Charge transfer with five strictly correlated electrons on 9 sites of a square lattice

A finite lattice model has five electrons, at most one per site. The sites are A (0,0), B (0,1), C (0,2), D (1,2), E (5,0), F (4,1), G (5,1), H (6,1), J (5,2):

  A         E
  B       F G H
  C D       J

The Coulomb pair energy 60/r is rounded to w = 60, 42, 30, 27, 19, 15, 15, 13, 12, 12, 11, 10, 10 at squared distances r² = 1, 2, 4, 5, 10, 16, 17, 20, 25, 26, 29, 36, 37. For 0 ≤ x ≤ 0.8 the mean occupations are ρ = A 0.8, B 0.5, C 0.3, D 0.2 + x, E 0.6, F 0.6, G 1 − x, H 0.5, J 0.5. A plan is a mixture of configurations (lists of occupied sites) with these means, and V(x) is the least mean repulsion of any plan.

The pair energies are
   B  C  D  E  F  G  H  J
A 60 30 27 12 15 12 10 11
B    60 42 12 15 12 10 12
C       60 11 15 12 10 12
D          13 19 15 12 15
E             42 60 42 30
F                60 30 42
G                   60 60
H                      42

Lower bounds. For a potential u on the sites, let c be the least of repulsion minus summed u over the 126 configurations. Averaging over a plan gives V(x) ≥ c + Σ u_i ρ_i(x), a line of slope u_D − u_G. Each u below is optimal at the stated x, and a configuration that attains c is in brackets.
1. At x = 0, u = (14, 30, 0, 5, 73, 79, 126, 58, 60) has c = 284 − 307 = −23 (ABFGH) and Σuρ = 303.4 − 121x, so V ≥ 280.4 − 121x.
2. At x = 0.8, u = (6, 22, 10, 16, 3, 15, 35, 0, 5) has c = 240 − 59 = 181 (ABDFH) and Σuρ = 70.3 − 19x, so V ≥ 251.3 − 19x.
3. Lines 1 and 2 cross at x ≈ 0.29, where u = (14, 30, 0, 5, 21, 29, 59, 17, 21) has c = 260 − 125 = 135 (ABDGH) and Σuρ = 135.2 − 54x, so V ≥ 270.2 − 54x.
4. Lines 1 and 3 cross at x ≈ 0.15, where u = (14, 30, 0, 5, 56, 64, 94, 41, 45) has c = 284 − 243 = 41 (ABFGH) and Σuρ = 236.2 − 89x, so V ≥ 277.2 − 89x.
5. Lines 2 and 3 cross at x = 0.54, where u = (0, 16, 4, 10, 6, 15, 44, 2, 7) has c = 260 − 72 = 188 (ABDGH) and Σuρ = 72.3 − 34x, so V ≥ 260.3 − 34x.
6. Lines 3 and 5 cross at x ≈ 0.50, where u = (15, 30, 0, 6, 21, 30, 59, 16, 20) has c = 265 − 131 = 134 (ABDEG) and Σuρ = 135.8 − 53x, so V ≥ 269.8 − 53x.

Upper bounds. At both ends, and wherever the highest line changes, a plan attains it:
x = 0: 0.3 ABFGH + 0.2 ACEGJ + 0.2 ADEGJ + 0.1 ACFGH + 0.1 BEFGH + 0.1 BEFGJ costs 0.3·284 + 0.2·250 + 0.2·255 + 0.1·254 + 0.1·343 + 0.1·345 = 280.4.
Lines 1 and 4, x = 3.2/32 = 0.1: 0.3 ABFGH + 0.2 ACEGJ + 0.2 ADEGJ + 0.1 ACFGH + 0.1 BDEFG + 0.1 BEFHJ costs 0.3·284 + 0.2·250 + 0.2·255 + 0.1·254 + 0.1·290 + 0.1·277 = 268.3.
Lines 4 and 3, x = 7/35 = 0.2: 0.3 ABFGH + 0.2 ADEGJ + 0.1 ACEFJ + 0.1 ACEGJ + 0.1 ACFGH + 0.1 BDEFH + 0.1 BDEGJ costs 0.3·284 + 0.2·255 + 0.1·220 + 0.1·250 + 0.1·254 + 0.1·237 + 0.1·271 = 259.4.
Lines 3 and 6, x = 0.4: 0.3 ACEFJ + 0.2 ABDGH + 0.2 ADEGJ + 0.1 ABFGH + 0.1 BDEFH + 0.1 BDFGH costs 0.3·220 + 0.2·260 + 0.2·255 + 0.1·284 + 0.1·237 + 0.1·275 = 248.6.
Lines 6 and 5, x = 9.5/19 = 0.5: 0.3 ABDGH + 0.3 ACEFJ + 0.1 ADEFJ + 0.1 ADEGJ + 0.1 BDEFH + 0.1 BDFGH costs 0.3·260 + 0.3·220 + 0.1·226 + 0.1·255 + 0.1·237 + 0.1·275 = 243.3.
Lines 5 and 2, x = 9/15 = 0.6: 0.3 ABDGH + 0.2 ACEFJ + 0.2 ADEFJ + 0.1 ACDGH + 0.1 BDEFH + 0.1 BDEFJ costs 0.3·260 + 0.2·220 + 0.2·226 + 0.1·248 + 0.1·237 + 0.1·242 = 239.9.
x = 0.8: 0.2 ABDFH + 0.2 ACDEJ + 0.2 ADEFJ + 0.1 ABDGH + 0.1 ACDGH + 0.1 BDEFH + 0.1 BDEFJ costs 0.2·240 + 0.2·221 + 0.2·226 + 0.1·260 + 0.1·248 + 0.1·237 + 0.1·242 = 236.1.
Mixing neighbouring plans attains it in between, so V is exact throughout. Its greatest sag below its end-to-end chord is 9.93, and relative to that the largest gap was 90% with 2 lines, 17% with 3, 9.1% with 4 and 0.96% with 5.

At a kink two potentials are optimal, so their difference stops a combination of counts n from fluctuating:
x | slope | in every optimal plan
0.1 | −121 → −89 | 32n(G) + 17n(EH) + 15n(FJ) = 64, and also n(EGH) = 2
0.2 | −89 → −54 | 35n(EFG) + 24n(HJ) = 94
0.4 | −54 → −53 | n(ADF) − n(HJ) = 1
0.5 | −53 → −34 | 19n(CD) + 2n(J) + n(BH) = 21, and also n(CD) = 1
0.6 | −34 → −19 | 15n(G) + 9n(E) + 8n(HJ) + 6n(F) = 23, and also n(EG) = 1
For any bias b between −89 and −54, V(x) − bx is least at x = 0.2.